The zero-point energy of springs on a graph of six sites and seven bonds

Each site has a position x and a momentum p = −i∂/∂x. Enclose the lowest eigenvalue E₀ of
  (a) 2H = Σ pᵢ² + 2x₁² + 3x₂² + 3x₃² + x₄² + x₅² + x₆² + 4(x₁ − x₂)² + 4(x₁ − x₃)² + 4(x₂ − x₃)² + 3(x₂ − x₄)² + 3(x₃ − x₄)² + 4(x₄ − x₅)² + 4(x₄ − x₆)²
  (b) 2H = Σ pᵢ² + 3x₁² + 2x₂² + 2x₃² + 2x₄² + x₅² + x₆² + 4(x₁ − x₂)² + 4(x₁ − x₃)² + (x₂ − x₃)² + 4(x₂ − x₄)² + 4(x₃ − x₄)² + 4(x₄ − x₅)² + 4(x₄ − x₆)²

Bounds are rounded outwards (lower ones down, upper ones up), and the rounded matrix W has its diagonal lowered where the proof needs it. Percentages come from the rounded numbers as printed.

(a) The potential is xᵀKx/2, with K = [[10, −4, −4, 0, 0, 0], [−4, 14, −4, −3, 0, 0], [−4, −4, 14, −3, 0, 0], [0, −3, −3, 15, −4, −4], [0, 0, 0, −4, 5, 0], [0, 0, 0, −4, 0, 5]]. Dropping the springs gives E₀ ≥ 3/2 + √2/2 + √3 ≥ 3.9391, and a product of Gaussians gives E₀ ≤ ½Σ√Kᵢᵢ = √5 + √10/2 + √14 + √15/2 ≤ 9.4954. The exact answer is ½ tr √K, so let W be a rounded, symmetric √K. With A = ∇ + Wx and R = K − W², 2H = A†·A + ΣWᵢᵢ + xᵀRx. If R is diagonally dominant then R ⪰ 0, and ½ tr W is a lower bound. The energy of the state exp(−xᵀWx/2) exceeds that by ¼ tr(RW⁻¹), which is at most (tr R)/(4w) if W ⪰ w > 0.

Keeping only the diagonal and the bonds, take W = [[2.8, −0.7, −0.7, 0, 0, 0], [−0.7, 3.4, −0.7, −0.5, 0, 0], [−0.7, −0.7, 3.4, −0.5, 0, 0], [0, −0.5, −0.5, 3.4, −0.7, −0.7], [0, 0, 0, −0.7, 1.7, 0], [0, 0, 0, −0.7, 0, 1.7]].
Then R = [[1.18, −0.15, −0.15, −0.7, 0, 0], [−0.15, 1.21, 0.02, 0.05, −0.35, −0.35], [−0.15, 0.02, 1.21, 0.05, −0.35, −0.35], [−0.7, 0.05, 0.05, 1.96, −0.43, −0.43], [0, −0.35, −0.35, −0.43, 1.62, −0.49], [0, −0.35, −0.35, −0.43, −0.49, 1.62]], whose diagonal dominates by 0.18, 0.29, 0.29, 0.3, 0, 0. So E₀ ≥ 8.2. Gershgorin's discs give w = 1, and E₀ ≤ 8.2 + 8.8/(4·1) = 10.4, which does not improve on the earlier upper bound.

Take W = [[2.95, −0.7, −0.7, −0.1, −0.05, −0.05], [−0.7, 3.5, −0.65, −0.5, −0.1, −0.1], [−0.7, −0.65, 3.5, −0.5, −0.1, −0.1], [−0.1, −0.5, −0.5, 3.55, −0.7, −0.7], [−0.05, −0.1, −0.1, −0.7, 1.95, −0.15], [−0.05, −0.1, −0.1, −0.7, −0.15, 1.95]].
Then R = [[0.3025, 0, 0, −0.12, 0.0275, 0.0275], [0, 0.5675, −0.21, −0.01, 0.08, 0.08], [0, −0.21, 0.5675, −0.01, 0.08, 0.08], [−0.12, −0.01, −0.01, 0.9075, −0.36, −0.36], [0.0275, 0.08, 0.08, −0.36, 0.6625, 0.0725], [0.0275, 0.08, 0.08, −0.36, 0.0725, 0.6625]], whose diagonal dominates by 0.1275, 0.1875, 0.1875, 0.0475, 0.0425, 0.0425. So E₀ ≥ 8.7. Gershgorin's discs give w = 0.85, and E₀ ≤ 8.7 + 3.67/(4·0.85) = 665/68 ≤ 9.7795, which does not improve on the earlier upper bound.

Hence 8.7 ≤ E₀ ≤ 9.4954, a gap of 14% of the upper bound on what the springs add (9.4954 − 3.9391 = 5.5563). Numerically (uncertified) E₀ ≈ 9.0362, so the upper bound has 58% of the slack.

(b) Now K = [[11, −4, −4, 0, 0, 0], [−4, 11, −1, −4, 0, 0], [−4, −1, 11, −4, 0, 0], [0, −4, −4, 18, −4, −4], [0, 0, 0, −4, 5, 0], [0, 0, 0, −4, 0, 5]]. Without springs, E₀ ≥ 1 + 3√2/2 + √3/2 ≥ 3.9873, and a product of Gaussians gives E₀ ≤ ½Σ√Kᵢᵢ = 3√2/2 + √5 + 3√11/2 ≤ 9.3324.

Keeping only the diagonal and the bonds, take W = [[3, −0.7, −0.7, 0, 0, 0], [−0.7, 3, −0.3, −0.6, 0, 0], [−0.7, −0.3, 3, −0.6, 0, 0], [0, −0.6, −0.6, 3.8, −0.7, −0.7], [0, 0, 0, −0.7, 1.7, 0], [0, 0, 0, −0.7, 0, 1.7]].
Then R = [[1.02, −0.01, −0.01, −0.84, 0, 0], [−0.01, 1.06, −0.05, −0.1, −0.42, −0.42], [−0.01, −0.05, 1.06, −0.1, −0.42, −0.42], [−0.84, −0.1, −0.1, 1.86, −0.15, −0.15], [0, −0.42, −0.42, −0.15, 1.62, −0.49], [0, −0.42, −0.42, −0.15, −0.49, 1.62]], whose diagonal dominates by 0.16, 0.06, 0.06, 0.52, 0.14, 0.14. So E₀ ≥ 8.1. Gershgorin's discs give w = 1, and E₀ ≤ 8.1 + 8.24/(4·1) = 10.16, which does not improve on the earlier upper bound.

Take W = [[3.14, −0.68, −0.68, −0.12, −0.04, −0.04], [−0.68, 3.12, −0.28, −0.6, −0.08, −0.08], [−0.68, −0.28, 3.12, −0.6, −0.08, −0.08], [−0.12, −0.6, −0.6, 4, −0.68, −0.68], [−0.04, −0.08, −0.08, −0.68, 2.06, −0.12], [−0.04, −0.08, −0.08, −0.68, −0.12, 2.06]].
Then R = [[0.198, −0.012, −0.012, −0.0136, 0.0128, 0.0128], [−0.012, 0.352, −0.088, −0.0864, −0.0528, −0.0528], [−0.012, −0.088, 0.352, −0.0864, −0.0528, −0.0528], [−0.0136, −0.0864, −0.0864, 0.3408, −0.0616, −0.0616], [0.0128, −0.0528, −0.0528, −0.0616, 0.2652, 0.0176], [0.0128, −0.0528, −0.0528, −0.0616, 0.0176, 0.2652]], whose diagonal dominates by 0.1348, 0.06, 0.06, 0.0312, 0.0676, 0.0676. So E₀ ≥ 8.75. Gershgorin's discs give w = 1.06, and E₀ ≤ 8.75 + 1.7732/(4·1.06) ≤ 9.1683.

Hence 8.75 ≤ E₀ ≤ 9.1683, a gap of 8.1% of the upper bound on what the springs add (9.1683 − 3.9873 = 5.181). Numerically E₀ ≈ 8.9050, so the upper bound has 63% of the slack.